Driven Jaynes–Cummings model with a Kerr term: bounds on ⟨a†a⟩

A doublet (σz = ±1, σ₊ = σ₋† = |↑⟩⟨↓|) couples to an untruncated oscillator a. In units of a's quantum,
H = a†a + 0.1σz + 0.1a†²a² + 0.8(aσ₊ + a†σ₋) + (σ₊ + σ₋).
Enclose ⟨a†a⟩ in the lowest of the states that H connects to |0,↓⟩ (no quanta).

Bounds are rounded outwards (lower ones down, upper ones up), and pivots are rounded down. Widths come from the printed numbers.

aσ₊ annihilates |0,↓⟩, and σ₊ and a†σ₋ alternately generate |0,↓⟩, |0,↑⟩, |1,↓⟩, |1,↑⟩, |2,↓⟩, …. In this chain d(n) = ⟨n|H|n⟩ and β(n) = ⟨n−1|H|n⟩², counting sites from 0.
|j,↓⟩: d(2j) = 0.1j² + 0.9j − 0.1, β(2j) = 0.64j.
|j,↑⟩: d(2j+1) = 0.1j² + 0.9j + 0.1, β(2j+1) = 1.
Thus d = −0.1, 0.1, 0.9, 1.1, 2.1, 2.3, 3.5, 3.7, … and β = 0, 1, 0.64, 1, 1.28, 1, 1.92, 1, ….

The lowest state is a trial state for H + εa†a, whose lowest level therefore obeys E(ε) ≤ E(0) + ε⟨a†a⟩. So E(0) is needed from above, and E(±ε) from below. The state ψ = (90, −100, 51, −27, 10, −3, 1) has Σψ² = 21540 and Σdψ² = −810 + 1000 + 2340.9 + 801.9 + 210 + 20.7 + 3.5 = 3567, and the links subtract 2(9000√1 + 5100√0.64 + 1377√1 + 270√1.28 + 30√1 + 3√1.92) ≥ 29593.2, so ⟨H⟩ ≤ (3567 − 29593.2)/21540 ≤ −1.2082. Its own value of a†a, (2601 + 729 + 200 + 18 + 3)/21540 ≈ 0.165, is no bound.

For ε = 0.05, d(2j) = 0.1j² + 0.95j − 0.1 and d(2j+1) = 0.1j² + 0.95j + 0.1. For any weight q > 0, a link can lower the energy by at most qψ(n)² + (β/q)ψ(n−1)², by a completed square. So H ≥ diag R, with R(n) = d(n) − q(n) − β(n+1)/q(n+1) and q(0) = 0. The weights q(2j) = 1.25j and q(2j+1) = 1.6 give
R(2j) = 0.1j² + 0.95j − 0.1 − 1.25j − 0.625 = 0.1j² − 0.3j − 0.725,
R(2j+1) = 0.1j² + 0.95j + 0.1 − 1.6 − 0.512 = 0.1j² + 0.95j − 2.012.
Beyond site 6, R(n) ≥ R(8) = −0.325 ≥ x = −1.2006, so there the pivots of H − x, eliminated inwards by p(n) = d(n) − x − β(n+1)/p(n+1), are at least q(n). From q(7) = 1.6, rounding down:
p(6): 4.8506 − 1/1.6 → 4.2256
p(5): 3.6006 − 1.92/4.2256 → 3.1462
p(4): 3.4006 − 1/3.1462 → 3.0827
p(3): 2.3506 − 1.28/3.0827 → 1.9353
p(2): 2.1506 − 1/1.9353 → 1.6338
p(1): 1.3006 − 0.64/1.6338 → 0.9088
p(0): 1.1006 − 1/0.9088 → 0.0002
All are positive, so E(0.05) ≥ −1.2006.

For ε = −0.05, d(2j) = 0.1j² + 0.85j − 0.1 and d(2j+1) = 0.1j² + 0.85j + 0.1. The same q gives R(2j) = 0.1j² − 0.4j − 0.725 and R(2j+1) = 0.1j² + 0.85j − 2.012. Beyond site 6, R(n) ≥ R(8) = −0.725 ≥ x = −1.2171, and from q(7) = 1.6:
p(6): 4.5671 − 1/1.6 → 3.9421
p(5): 3.4171 − 1.92/3.9421 → 2.93
p(4): 3.2171 − 1/2.93 → 2.8758
p(3): 2.2671 − 1.28/2.8758 → 1.822
p(2): 2.0671 − 1/1.822 → 1.5182
p(1): 1.3171 − 0.64/1.5182 → 0.8955
p(0): 1.1171 − 1/0.8955 → 0.0004
So E(−0.05) ≥ −1.2171.

Hence ⟨a†a⟩ ≥ (−1.2006 + 1.2082)/0.05 = 0.152 and ⟨a†a⟩ ≤ (−1.2082 + 1.2171)/0.05 = 0.178. With more digits in the energies, and ⟨a†a⟩ ≈ 0.164 as the scale:
last site kept | ε | lower | upper | width/⟨a†a⟩
3 | ±0.1 | 0.00 | 0.32 | 2.0
3 | ±0.01 | −1.29 | 1.61 | 18
3 | ±0.001 | −14.3 | 14.6 | 176
6 | ±0.1 | 0.150 | 0.181 | 0.19
6 | ±0.01 | 0.1597 | 0.1690 | 0.057
6 | ±0.001 | 0.131 | 0.197 | 0.40
10 | ±0.1 | 0.151 | 0.180 | 0.18
10 | ±0.01 | 0.1627 | 0.1657 | 0.018
10 | ±0.001 | 0.16405 | 0.16434 | 0.0018

The curvature −E″(0) ≈ 0.28 adds about 0.28|ε| to the width at small ε, while errors in the energies are divided by |ε|. From the row with last site 10 and ε = ±0.001, 0.16405 ≤ ⟨a†a⟩ ≤ 0.16434.